The 4dπ level of SN²²⁺ at R = 0.8 bohr

An electron in ℝ³ has H = −½Δ − 16/r_A − 7/r_B in atomic units, with A and B fixed 0.8 apart. In ξ = (r_A+r_B)/0.8 and η = (r_B−r_A)/0.8, 4dπ has axial angular momentum m = 1, one node in ξ and one node in η. We enclose the 4dπ eigenvalue E.

Bounds are rounded outwards (lower ones down, upper ones up). Gaps and percentages come from the printed numbers, unless stated otherwise.

At R = 0 the level is the 4d state of charge 23, at −529/32. 3pπ and 4dπ never cross, so at large R they end at −128/9 (n = 3 on A) and −8 (n = 4 on A), 4dπ with parabolic numbers n₁ = 1, n₂ = 1.

With E = −(25/8)p², 2r_Ar_B(H−E) splits into
X = −∂(ξ²−1)∂ + 1/(ξ²−1) + p²(ξ²−1) − 18.4ξ on ξ > 1 and Y = −∂(1−η²)∂ + 1/(1−η²) + p²(1−η²) − 7.2η on |η| < 1.
Let α be X's second eigenvalue, and β Y's second. Both grow with p, and they cancel at the p of 4dπ. So any p and λ with α ≥ λ ≥ −β prove E ≥ −(25/8)p², and the reverse inequalities prove the reverse.

For a lower bound take p = 2.19 and λ = −9.3, and put ν = 18.4/2p = 920/219 and x = 4.38(ξ−1). Expand in Laguerre functions, f = √x e^(−x/2) Σ cₖLₖ⁽¹⁾(x), whose squared norms go as the binomials C(k+1,1). X is the diagonal 8.76(k+1) − ν(ν−1) − 18.4, plus D†D with D = x d/dx + x/2 − 701/219, minus 2.19/(x+8.76). D†D is a sum of squares that link neighbouring k. The last term is −1/4 plus more squares, since f²x/(x+8.76) is the minimum of (f−d)² + xd²/8.76 over a second series d with coefficients dₖ. Dropping the squares that reach k ≥ 3 can only lower X + 9.3. It leaves a diagonal tail ≥ 12.2 and this form, exact in the proof and rounded here:
−14.04c₀² − 10.55c₁² + 10.45c₂² + (2.701c₀ + 2c₁)² + 2(1.701c₁ + 3c₂)² + 0.25(c₀ − d₀)² + 0.5(c₁ − d₁)² + 0.75(c₂ − d₂)² + 0.05708(d₀ − d₁)² + 0.1712(d₁ − d₂)².
Gaussian elimination, here and below on the exact form, gives the pivots 0.307 (d₀), −6.70 (c₀), 0.718 (d₁), 3.69 (c₁), 0.876 (d₂), 0.785 (c₂). Each negative one counts an eigenvalue under λ, and with one negative pivot, α ≥ −9.3.

On series Σ (2l+1)uₗPₗ⁽¹⁾(η) of associated Legendre functions, Y − 9.3 has the form Σ C(l+1,2)[(2l+1)(l²+l−16.5)uₗ² + 7.2(l+2)(uₗ−uₗ₊₁)² + 4.7961(l+2)(l+3)(uₗ−uₗ₊₂)²/(2l+3)]. Dropping the squares that reach l ≥ 6 leaves a tail ≥ 25.5 and this symmetric 5×5 band matrix:
l | diagonal | to l+1 | to l+2 | pivot
1 | −10.39 | −21.6 | −11.51 | −10.4
2 | −8.391 | −86.4 | −41.11 | 36.5
3 | 220.8 | −216 | −95.92 | 127
4 | 1004 | −432 | – | 311
5 | 2755 | – | – | 1329
With one negative pivot, β ≥ 9.3 and E ≥ −(25/8)(2.19)² ≥ −14.99.

For an upper bound keep every square, but set the coefficients with k ≥ 3 or l ≥ 6 to zero, which can only raise α and β. At p = 2.17, λ = −9.5 and ν = 920/217, X + 9.5 gives
−14.20c₀² − 11.05c₁² + 9.465c₂² + (2.740c₀ + 2c₁)² + 2(1.740c₁ + 3c₂)² + 3(0.7396c₂)² + 0.25(c₀ − d₀)² + 0.5(c₁ − d₁)² + 0.75(c₂ − d₂)² + 0.05760(d₀ − d₁)² + 0.1728(d₁ − d₂)² + 0.3456d₂²,
with pivots 0.308 (d₀), −6.65 (c₀), 0.720 (d₁), 3.61 (c₁), 1.22 (d₂), −0.413 (c₂), so α < −9.5. Y − 9.5 gives Σ C(l+1,2)[(2l+1)(l²+l−16.7)uₗ² + 7.2(l+2)(uₗ−uₗ₊₁)² + 4.7089(l+2)(l+3)(uₗ−uₗ₊₂)²/(2l+3)]:
l | diagonal | to l+1 | to l+2 | pivot
1 | −11.20 | −21.6 | −11.30 | −11.2
2 | −12.14 | −86.4 | −40.36 | 29.5
3 | 210.5 | −216 | −94.18 | 80.5
4 | 1165 | −432 | – | −40.0
5 | 3781 | – | – | 19183
With 2 negative pivots, β < 9.5 and E < −14.71.

Keeping N Laguerre and L Legendre terms, and tuning p, gives these bounds on E. The spreads are the distances between the two bounds on α, and on β, at the true p.
N | L | α spread | β spread | lower | upper | gap/(−E) | time
0 | 0 | – | – | −31.5 | none | – | 7 ms
3 | 3 | 0.07 | 2 | −16.4 | −14.4 | 14% | 8 ms
3 | 5 | 0.07 | 0.1 | −14.90 | −14.77 | 0.88% | 8 ms
4 | 7 | 0.0001 | 0.0003 | −14.79883 | −14.79856 | 0.0018% | 9 ms
5 | 9 | 2×10⁻⁶ | 2×10⁻⁷ | −14.7986074 | −14.7986058 | 1.1×10⁻⁵% | 7 ms
6 | 9 | 8×10⁻⁸ | 2×10⁻⁷ | −14.79860665 | −14.79860646 | 1.3×10⁻⁶% | 9 ms
The first row, with no squares, solves 8p + 9.2/p − 84.64/p² = 19.85. With long cuts but one whole group of squares omitted, the bound is −22.1 without 7.2(1−η) (49% too low), −18.1 without D†D (22% too low), −18.0 without p²(1−η²) (22% too low) and −14.848 without the differences of the dₖ (0.33% too low).

Uncertified, the eigenfunctions of X and Y for 4dπ have ⟨ξ⟩ = 1.974, ⟨ξ²⟩ = 4.643, ⟨η⟩ = −0.027 and ⟨η²⟩ = 0.287. So ⟨1/r_A⟩ = (5/2)(1.974 − 0.027)/(4.643 − 0.287) = 1.12, ⟨1/r_B⟩ = (5/2)(1.974 + 0.027)/(4.643 − 0.287) = 1.15. Their unrounded values give ⟨−½Δ⟩ = 11.1 and, by the virial theorem, dE/dR = 4.6.

Stretching SN²²⁺ in 4dπ, cuts that reach a gap of 0.01% before rounding give:
R | p | N | L | E
0.4 | 1.1 | 4 | 6 | [−16.513, −16.511]
0.8 | 2.2 | 4 | 7 | [−14.799, −14.798]
1.2 | 3.1 | 4 | 8 | [−13.172, −13.170]
2 | 4.8 | 4 | 10 | [−11.297, −11.296]
3 | 6.8 | 4 | 12 | [−10.256, −10.255]
6 | 13 | 4 | 16 | [−9.1547, −9.1541]